Slowest relaxation of a stirred mixture of 4 species

N particles react by
2A ⇌ A + B, k = 2 forward, 3 back
A + C ⇌ B + C, k = 2 forward, 3 back
A + C ⇌ B + D, k = 2 forward, 3 back
B + C ⇌ B + D, k = 1 forward, 1 back
2C ⇌ 2D, k = 1 forward, 1 back
C + D ⇌ 2D, k = 1 forward, 1 back
at rates k·nn′/N, or k·n(n − 1)/N for like reactants. Bound the master equation's least nonzero decay rate Δ, over all compositions, as N → ∞.

All bounds are rounded outwards (lower ones down, upper ones up). The percentage width comes from the printed bounds.

Write dp/dt = −Hp/N. Detailed balance holds at A:B:C:D = 3:2:1:1, so H is similar to a sum of positive terms hᵢⱼ, one for each pair of particles. It conserves n(C) + n(D). Two particles: H = [[4,−3], [−4,3]] on AA,AB; H = [[4,−3,−3], [−2,4,−1], [−2,−1,4]] on AC,BC,BD; H = [[2,0,−2], [0,1,−2], [−2,−1,4]] on CC,CD,DD; and H = 0 on any other pair. So a pair term has norm 7.

Upper bounds. The fractions obey a′ = −2a² + 3ab − 4ac + 3bc + 3bd, b′ = 2a² − 3ab + 4ac − 3bc − 3bd, c′ = −2ac − bc + 4bd − 2c² − cd + 3d², d′ = 2ac + bc − 4bd + 2c² + cd − 3d². Near an equilibrium, linear observables are eigenfunctions up to an error of order 1/√N, so each nonzero eigenvalue x of the linearized dynamics is at least Δ. Among the species present, its matrix is minus the Jacobian. For absent species it is instead minus the rate matrix of one such particle in that background, which counts as lost when a reaction leaves two of them. A search for equilibria with low x gave these examples. By composition A:B:C:D,
0:1:0:0 has [[3,0,0,0], [0,0,0,0], [0,0,4,−1], [0,0,−1,4]], x(x − 3)²(x − 5) = 0, so Δ ≤ 3.
3:2:0:0 has [[6,−9,0,0], [−6,9,0,0], [0,0,8,−8], [0,0,−8,8]]/5, x²(x − 3)(5x − 16) = 0, so Δ ≤ 3.
0:0:1:1 has [[4,−6,0,0], [−4,6,0,0], [0,0,5,−5], [0,0,−5,5]]/2, x²(x − 5)² = 0, so Δ ≤ 5.
9:6:2:2 has [[26,−39,18,−18], [−26,39,−18,18], [4,−6,34,−34], [−4,6,−34,34]]/19, x²(361x² − 2527x + 4060) = 0, so Δ ≤ 2.499.
3:2:1:1 has [[10,−15,6,−6], [−10,15,−6,6], [2,−3,13,−13], [−2,3,−13,13]]/7, x²(49x² − 357x + 590) = 0, so Δ ≤ (51 − √241)/14 ≤ 2.534.
3:2:2:2 has [[14,−21,6,−6], [−14,21,−6,6], [4,−6,18,−18], [−4,6,−18,18]]/9, x²(27x² − 213x + 380) = 0, so Δ ≤ (71 − √481)/18 ≤ 2.727.

Lower bounds. H² sums products of pair terms that coincide (≥ 0), share one particle (T) or are disjoint (R ≥ 0). If T + tR ≥ κH for n particles and some fixed t, averaging over the n-subsets of N particles gives T + tR(n − 3)/(N − 3) ≥ κH(N − 2)/(n − 2). For large N the left side is at most H², so Δ ≥ κ/(n − 2). For n = 3, κ is the least generalized eigenvalue away from the zero mode. On the classes of connected states on which H acts:
AAA,AAB,ABB: H = [[12,−6,0], [−12,10,−6], [0,−4,6]], T = [[132,−90,36], [−180,126,−54], [48,−36,18]], κ² − 14κ + 9 = 0, κ = 7 − 2√10
AAC,AAD,ABC,ABD,BBC,BBD: H = [[12,0,−6,−3,0,0], [0,4,0,−3,0,0], [−8,0,11,−1,−6,−6], [−4,−4,−1,7,0,0], [0,0,−2,0,8,−2], [0,0,−2,0,−2,8]], T = [[120,12,−93,−30,36,36], [12,0,3,−12,0,0], [−124,4,122,8,−60,−60], [−40,−16,8,30,6,6], [16,0,−20,2,34,−16], [16,0,−20,2,−16,34]], (κ − 5)(3κ⁴ − 41κ³ − 13κ² + 653κ − 18) = 0, κ = −3.682
ACC,ACD,ADD,BCC,BCD,BDD: H = [[10,0,−2,−6,−3,0], [0,5,−2,0,−3,−6], [−2,−1,4,0,0,0], [−4,0,0,10,−1,−2], [−4,−2,0,−2,9,−4], [0,−2,0,−2,−2,12]], T = [[76,6,−16,−72,−30,24], [12,14,−8,18,−9,−48], [−16,−4,0,12,9,6], [−48,6,8,76,−3,−28], [−40,−6,12,−6,60,−54], [16,−16,4,−28,−27,100]], 313κ⁵ − 6870κ⁴ + 44167κ³ − 46796κ² − 219630κ − 58860 = 0, κ = −1.429
CCC,CCD,CDD,DDD: H = [[6,0,−2,0], [0,4,−2,−6], [−6,−2,6,−6], [0,−2,−2,12]], T = [[24,0,−12,12], [0,18,−2,−48], [−36,−2,36,−66], [12,−16,−22,102]], 3κ³ − 48κ² + 225κ − 320 = 0, κ = 2.818
That proves nothing.
For n = 4, t = 1, κ is the least generalized eigenvalue away from the zero mode. On the classes of connected states on which H acts:
AAAA,AAAB,AABB,ABBB: H = [[24,−9,0,0], [−24,21,−12,0], [0,−12,16,−9], [0,0,−4,9]], T + R = [[624,−342,108,0], [−912,654,−360,108], [288,−360,324,−162], [0,48,−72,54]], (κ − 14)(κ² − 35κ + 54) = 0, κ = (35 − √1009)/2
the 8 states connected to AAAC: κ = −1.506
the 9 states connected to AACC: κ = 0.3329
the 8 states connected to ACCC: κ = 3.062
CCCC,CCCD,CCDD,CDDD,DDDD: H = [[12,0,−2,0,0], [0,9,−2,−6,0], [−12,−3,10,−6,−12], [0,−6,−4,15,−12], [0,0,−2,−3,24]], T + R = [[120,0,−32,12,24], [0,90,−12,−96,96], [−192,−18,136,−72,−264], [48,−96,−48,246,−360], [24,24,−44,−90,504]], 19κ⁴ − 1010κ³ + 18792κ² − 145512κ + 399056 = 0, κ = 7.104
That proves nothing.

Lower bounds on Δ as n grows. Knabe's version uses only the n-particle gap ε and the pair term's norm, and the other columns are κ/(n − 2):
n | largest matrix | gap ε of H ≥ | Knabe (ε − 7)/(n − 2) | t = 0 | t = 1 | t = 100 | seconds
3 | 6 | 2.383 | none | fails (≈ −3.7) | fails (≈ −3.7) | fails (≈ −3.7) | 0.02
4 | 9 | 4.633 | none | fails (≈ −1.1) | fails (≈ −0.75) | 0.00735 | 0.03
5 | 12 | 6.841 | none | fails (≈ −0.21) | 0.194 | 1.13 | 0.04
7 | 20 | 11.41 | 0.882 | 0.471 | 0.997 | 1.97 | 0.08
10 | 36 | 19.01 | 1.50 | 0.675 | 1.56 | 2.25 | 0.1
15 | 72 | 32.05 | 1.92 | 0.675 | 1.98 | 2.34 | 0.3
25 | 182 | 57.06 | 2.17 | 0.675 | 2.21 | 2.411 | 2

So 2.411 ≤ Δ ≤ 2.499, a width of 3.5% of the upper bound. A worst state (uncertified) at n = 25, t = 100 has mean composition 48:32:10:10%, against 47.4:31.6:10.5:10.5% for the best equilibrium above.